Weighted clusters for the spin-1/2 Heisenberg model on a bond-depleted simple cubic lattice, J = (0.2, −0.6, 1, −0.5)

Spins 1/2 sit on an infinite simple cubic lattice with 1/3 of its bonds removed. Its 3D cell has three sites (A1, A2, B), and A1(1,0,0) is A1 shifted by (1,0,0) cells. Each cell's six bonds form four symmetry classes:
class 1, J₁ = 0.2: A1–A1(1,0,0), A2–A2(1,0,0) (making chains)
class 2, J₂ = −0.6: A1–B(0,0,−1), A2–B (making three-site paths)
class 3, J₃ = 1: A1–A2(0,−1,0) (making dimers)
class 4, J₄ = −0.5: A1–A2 (making dimers)
H = Σ J Sᵢ·Sⱼ counts each bond once, with ħ = 1. Bound the ground-state energy per site, e.

Bounds are rounded outwards (lower ones down, upper ones up). Unless stated otherwise, gaps and percentages come from the printed numbers.

Let c₁, c₂, c₃, c₄ be the means of ⟨S·S⟩ over each class. Then e = (2/15)c₁ − 0.4 c₂ + (1/3)c₃ − (1/6)c₄. Adding angular momenta shows −c₂ ≥ −1/4 on a bond, c₃ ≥ −3/4 on a bond, −c₄ ≥ −1/4 on a bond and c₁ + c₃ ≥ −1 on a two-arm star (A1, A1(1,0,0), A2(0,−1,0)). Multiplying by 0.4, 0.2, 1/6 and 2/15 and summing gives e ≥ −0.4250.

Any state bounds e from above. These repeat a unit along the given cell vectors, perhaps with commuting or disjoint gates on top, so that interval arithmetic can evaluate them on the infinite lattice.
optimized unit | repeated by | e ≤
six unentangled spins | (1,1,0) (1,−1,0) (0,0,1) | −0.2583
six spins with 12 commuting gates exp(−iθSᶻSᶻ), one a bond, in local axes | (1,1,0) (1,−1,0) (0,0,1) | −0.3134
one 12-site cluster | (2,0,0) (0,2,0) (0,0,1) | −0.3157
one 12-site cluster joined by three 4-site gates | (2,0,0) (0,2,0) (0,0,1) | −0.3190

For Anderson's cluster bound, spread one cell's total couplings, 0.4 for c₁, −1.2 for c₂, 1 for c₃ and −0.5 for c₄, over the matching terms in a cluster, to make an operator W. Averaged over its symmetry copies, ⟨W⟩ = 3e in the ground state, so e ≥ λ/3 for its lowest eigenvalue λ. The weights can be tuned, and other terms added with weights that cancel over equivalent places, since neither changes that average. These are five of 38 clusters tried with tuned weights, each the best trade-off of bound and simplicity in its size range, except IV, picked as a weaker contrast:
I, A1 with its five neighbours and two further sites: A1, A2(0,−1,0), A2, B(0,0,−1), A1(1,0,0), A1(−1,0,0), A2(1,−1,0), A2(−1,−1,0)
II, A1 with its five neighbours and four further sites: A1, A2(0,−1,0), A2, B(0,0,−1), A1(0,1,0), A1(1,0,0), A1(−1,0,0), B, A2(1,−1,0), A2(−1,−1,0)
III, a class-2 bond with its five neighbours and six further sites: A1, B(0,0,−1), A2, A2(0,−1,0), A2(0,0,−1), A1(0,1,0), A1(1,0,0), A1(−1,0,0), B, A2(1,0,0), A2(−1,0,0), A2(1,−1,0), A2(−1,−1,0)
IV, B with its two neighbours and ten further sites: B, A2, A1(0,0,1), A1, A2(0,0,1), A1(0,1,0), A2(0,−1,1), A2(1,0,0), A2(−1,0,0), A1(1,0,1), A1(−1,0,1), B(1,0,0), B(−1,0,0)
V, a class-4 bond with its eight neighbours and six further sites: A1, A2, A1(0,1,0), A2(0,−1,0), B, B(0,0,−1), A1(0,0,1), A2(0,0,−1), A1(1,0,0), A1(−1,0,0), A2(1,0,0), A2(−1,0,0), A1(1,1,0), A1(−1,1,0), A2(1,−1,0), A2(−1,−1,0)

The table has certified lower bounds on e, with the number of free weights in brackets. The gap is from a row's best bound to the best trial state's energy, relative to that energy's magnitude, 0.3190.
cluster | sites | bonds by class | equal weights | tuned weights | added pair terms | added four-site terms | gap | seconds
I | 8 | 4+1+3+1 | −0.3698 | −0.3438 (2) | −0.3437 (4) | −0.3437 (12) | 7.7% | 0.2
II | 10 | 4+2+4+1 | −0.3564 | −0.3395 (4) | −0.3375 (11) | −0.3375 (37) | 5.8% | 0.8
III | 13 | 6+3+4+3 | −0.3561 | −0.3392 (7) | −0.3366 (21) | not run | 5.5% | 2
IV | 13 | 4+6+2+2 | −0.3640 | −0.3518 (1) | −0.3454 (3) | not run | 8.3% | 0.7
V | 16 | 8+4+6+3 | −0.3528 | −0.3365 (4) | −0.3359 (9) | not run | 5.3% | 22
On V, tuned weights close 48% of the gap from −0.3528 and added pair terms 1.8%. The 10 sites of II beat the 13 of IV by 0.0079.

Number the sites of II from 1 to 10. Each row's terms share its weight evenly.
for | terms | equal weight | mean in a ground state of that W | tuned weight
c₁ | 1–6, 1–7 | 0.2 | −0.165 | 0.1
c₁ | 2–9, 2–10 | 0.2 | −0.191 | 0.3
c₂ | 1–4 | −0.6 | 0.238 | −0.9
c₂ | 3–8 | −0.6 | 0.238 | −0.3
c₃ | 1–2 | 0.25 | −0.498 | 0.7
c₃ | 3–5 | 0.25 | −0.543 | 0.2
c₃ | 6–9, 7–10 | 0.5 | −0.700 | 0.1
c₄ | 1–3 | −0.5 | 0.204 | −0.5
Equal weights let c₃ be −0.700 on 6–9 but −0.498 on the equivalent 1–2. Tuning gives these two terms the weights 0.050 and 0.70, and both means become −0.574 in a mixture of the tuned W's lowest states. For total Sᶻ = 0, 1, 2, 3, 4, W's lowest levels are −1.0186, −1.0186, −0.9705, −0.9073, −0.7603, and no other sector goes below the least of them. With these rounded weights, interval Cholesky factorization proves W ≥ −1.0186, so e ≥ −0.3396. The table's −0.3395 comes from a separate certificate, with the weights tuned to seven decimals.

That optimum still tells apart operators that the lattice makes equivalent. Added terms equalize the sets (a), (b) and (c) in turn, each the best of up to four tried, using three of the seven further free weights.
set | added terms | mean just before its turn | weight
(a) | S·S on 1–8 | 0.167 | −0.12
(a) | S·S on 3–4 | 0.204 | 0.12
(b) | S·S on 3–9, 3–10 | 0.177 | 0.16
(b) | S·S on 5–6, 5–7 | 0.171 | −0.16
(c) | S·S on 2–8 | −0.184 | 0.05
(c) | S·S on 4–5 | −0.194 | −0.05
The eight earlier weights are now 0.07, 0.33, −1.17, −0.03, 0.86, 0.04, 0.1, −0.5. With this rounding, W ≥ −1.0129, so e ≥ −0.3377, a gain of 0.0019. With unrounded weights, the three steps bring 90%, 6% and 4% of the gain. The table's −0.3375 comes from a separate certificate, with all eleven free weights tuned to seven decimals.

The best lower bound is the table's entry for V with added pair terms, whose certificate isn't printed. So −0.3359 ≤ e ≤ −0.3190, which is 0.0607 to 0.0776 below the unentangled state's −0.2583. Quantum Monte Carlo on 960 sites at temperature 1/40 gives an uncertified −0.3216 ± 0.0001, 85% of the way from the lower bound to the upper.
uncertified mean | optimum of cluster V | best trial state | difference × coefficient in e
c₁ | −0.1926 | −0.1820 | 0.0014
c₂ | 0.2183 | 0.2020 | 0.0065
c₃ | −0.5832 | −0.5680 | 0.0051
c₄ | 0.1708 | 0.1477 | 0.0039
The last column adds up to 0.0169, which is cluster V's gap.

Retuning cluster III, without added terms, at other values of J₄ gives these bounds, beside its uncertified means:
J₄ | e ≥ | c₁ | c₂ | c₃ | c₄
−1.1 | −0.3792 | −0.24 | 0.23 | −0.53 | 0.22
−0.9 | −0.3651 | −0.23 | 0.22 | −0.55 | 0.21
−0.7 | −0.3516 | −0.23 | 0.22 | −0.56 | 0.20
−0.3 | −0.3281 | −0.20 | 0.22 | −0.60 | 0.15
−0.1 | −0.3192 | −0.19 | 0.21 | −0.62 | 0.11
0.3 | −0.3327 | −0.19 | 0.22 | −0.59 | −0.22
Used as a trial state at another J₄, the original ground state has energy e + ((1/3)c₄)(J₄ + 0.5), which can't be below that row's bound. Since e ≤ −0.3190, J₄ = −0.1 gives c₄ ≥ (−0.3192 + 0.3190)/(2/15) ≥ −0.002.